A one-dimensional complex ABCD with contact forces

The real line holds one particle A of mass 2 and charge −1, one particle B of mass 4 and charge −1, one particle C of mass 1 and charge −1 and one particle D of mass 2 and charge 6. H = Σpᵢ²/2mᵢ + Σgᵢⱼδ(xᵢ − xⱼ) over six pairs (ħ = 1), with the charges' products g(AB) = 1, g(AC) = 1, g(AD) = −6, g(BC) = 1, g(BD) = −6 and g(CD) = −6. Is ABCD stable, and where is the bottom E of its spectrum?

Decimal bounds, including those on the margin of stability, are rounded outwards (lower ones down, upper ones up). Percentages come from the printed bounds.

A pair of reduced mass μ has the cusp exp(−κ|x|), with κ = −μg: κ(AB) = −1 × 4/3 = −4/3, κ(AC) = −1 × 2/3 = −2/3, κ(AD) = 6 × 1 = 6, κ(BC) = −1 × 4/5 = −4/5, κ(BD) = 6 × 4/3 = 8 and κ(CD) = 6 × 2/3 = 4. So AD is bound at −½ × 6 × 6 = −18, BD is bound at −½ × 8 × 6 = −24 and CD is bound at −½ × 4 × 6 = −12.

Hall–Post: the internal kinetic energy is the sum of the pairs' relative ones with weights (mᵢ + mⱼ)/9, and each weight divides that pair's energy. Dropping the AB, AC and BC repulsion leaves E ≥ −18/(4/9) − 24/(2/3) − 12/(1/3) = −225/2 = −112.5000.

Barta: E is at least the least Hψ/ψ of any positive ψ. The product ψ of the six cusps cancels every δ, and decays in each gap at the rate a = Σκ of the pairs spanning it. With vᵢ = −∂ᵢ ln ψ/mᵢ, the twelve orderings up to reflection have
ordering | a | v | Hψ/ψ = −Σ½mv² | probability
ABCD | 4, 188/15, 18 | −2, −32/15, −82/15, 9 | −4907/45 | 0.0218
ABDC | 4, 188/15, 38/15 | −2, −32/15, 5, 38/15 | −1859/45 | 0.1547
ACBD | 4, 118/15, 18 | −2, −58/15, −38/15, 9 | −4739/45 | 0.0347
ACDB | 4, 118/15, 88/15 | −2, −58/15, 1, 22/15 | −151/9 | 0.1064
ADBC | 4, 10, 38/15 | −2, −3, 28/15, 38/15 | −1043/45 | 0.1939
ADCB | 4, 10, 88/15 | −2, −3, 62/15, 22/15 | −1163/45 | 0.0837
BACD | 88/15, 188/15, 18 | −22/15, −10/3, −82/15, 9 | −5011/45 | 0.0148
BADC | 88/15, 188/15, 38/15 | −22/15, −10/3, 5, 38/15 | −1963/45 | 0.1055
BCAD | 88/15, 10, 18 | −22/15, −62/15, −4, 9 | −4943/45 | 0.0186
BDAC | 88/15, 118/15, 38/15 | −22/15, −1, 8/3, 38/15 | −703/45 | 0.1680
CABD | 38/15, 118/15, 18 | −38/15, −8/3, −38/15, 9 | −4687/45 | 0.0548
CBAD | 38/15, 10, 18 | −38/15, −28/15, −4, 9 | −4823/45 | 0.0431
The least value, in BACD, proves E ≥ −5011/45 ≥ −111.3556. The probabilities go as 1/Πa, and averaging with their unrounded values gives E ≤ −42.1057.

The v need not be a gradient. Squaring ∂ᵢ + mᵢvᵢ proves E ≥ −max Σ½mv² whenever the separation speeds of two neighbours, before and after their exchange, add up to at least −2g: −2 for AB, −2 for AC, 12 for AD, −2 for BC, 12 for BD and 12 for CD. The optimum rounds to this, with v reversed and negated in mirror images.
ordering | v | Σ½mv²
ABCD | −0.91, −1.28, −5, 5.99 | 52.485
ABDC | −2.43, −2.4, 4.47, 5.48 | 52.421
ACBD | −1.46, −3.32, −1.6, 6.3 | 52.4528
ACDB | −3.6, −5.47, −0.62, 3.48 | 52.52565
ADBC | −4.97, −2.39, 2.74, 3.76 | 52.497
ADCB | −5.05, −1.94, 5.21, 2.19 | 52.43035
BACD | −0.62, −2.25, −4.85, 5.91 | 52.52065
BADC | −1.66, −3.69, 4.26, 5.5 | 52.3999
BCAD | −0.89, −3.33, −2.73, 6.16 | 52.52715
BDAC | −3.45, 0.36, 4.41, 4.28 | 52.5419
CABD | −1.76, −1.9, −1.8, 6.39 | 52.4709
CBAD | −1.55, −1.11, −3.21, 6.21 | 52.53365
In ABDC, for instance, AB has 0.03 − 2.03 = −2 with BADC, BD has 6.87 + 5.13 = 12 with ADBC and DC has 1.01 + 10.99 = 12 with ABCD. Hence E ≥ −52.5419.

For an upper bound, let the rate in a gap depend freely on the two groups that it separates: a = 6.4 for A–BCD, 9 for B–ACD, 3.7 for C–ABD, 15.2 for D–ABC, 13.1 for AB–CD, 9.8 for AC–BD and 11.8 for AD–BC.
ordering | probability, rounded to sum to 1 | v | Σ½mv² | contacts Σga
ABCD | 0.0361 | −3.2, −1.675, −2.1, 7.6 | 75.82 | 6.4 + 13.1 − 91.2 = −71.7
ABDC | 0.1483 | −3.2, −1.675, 4.7, 3.7 | 44.79 | 6.4 − 78.6 − 22.2 = −94.4
ACBD | 0.0483 | −3.2, −3.4, −1.35, 7.6 | 77.43 | 6.4 + 9.8 − 91.2 = −75
ACDB | 0.0815 | −3.2, −3.4, 0.4, 2.25 | 26.31 | 6.4 − 58.8 − 54 = −106.4
ADBC | 0.1646 | −3.2, −2.7, 2.025, 3.7 | 32.58 | −38.4 − 70.8 + 3.7 = −105.5
ADCB | 0.0677 | −3.2, −2.7, 2.8, 2.25 | 31.58 | −38.4 − 70.8 + 9 = −100.2
BACD | 0.0257 | −2.25, −2.05, −2.1, 7.6 | 74.29 | 9 + 13.1 − 91.2 = −69.1
BADC | 0.1055 | −2.25, −2.05, 4.7, 3.7 | 43.26 | 9 − 78.6 − 22.2 = −91.8
BCAD | 0.0285 | −2.25, −2.8, −1.7, 7.6 | 74.70 | 9 + 11.8 − 91.2 = −70.4
BDAC | 0.1410 | −2.25, −0.4, 3.05, 3.7 | 26.43 | −54 − 58.8 + 3.7 = −109.1
CABD | 0.0835 | −3.7, −3.05, −1.35, 7.6 | 77.55 | 3.7 + 9.8 − 91.2 = −77.7
CBAD | 0.0693 | −3.7, −2.025, −1.7, 7.6 | 75.70 | 3.7 + 11.8 − 91.2 = −75.7
The unrounded entries give E ≤ −46.8061, and sums of 3, 8 and 24 such functions give −47.3099, −48.1509 and −48.4770 (1.2 s).

Against E ≤ −48.4770, relative gaps are 132% for Hall–Post, 130% for Barta and 8.3% for the unrounded v, whose bound is −52.4801 (30 ms). Dropping the AB repulsion lowers that to −55.686. Dropping the AC repulsion lowers that to −54.600. Dropping the BC repulsion lowers that to −54.887. Uncertified, the optimum's multipliers (and the trial state) give probability 0.128 (0.157) to ADBC, 0.130 (0.145) to ABDC and 0.102 (0.129) to BDAC, the trial state's three likeliest orderings, while ⟨δ⟩ is 2.71 (3.67) for AB, 1.88 (2.25) for AC, 6.33 (5.92) for AD, 2.11 (2.57) for BC, 8.27 (8.05) for BD and 4.01 (3.66) for CD.

The same bound on the fragments gives thresholds of at least −42.8982 for C + ABD, at least −35.4568 for A + BCD, at least −29.0487 for B + ACD, −24 for AC + BD, −18 for AD + BC, −12 for AB + CD and 0 for D + ABC. So ABCD is stable, by at least 5.5788, or about 12% of |E|.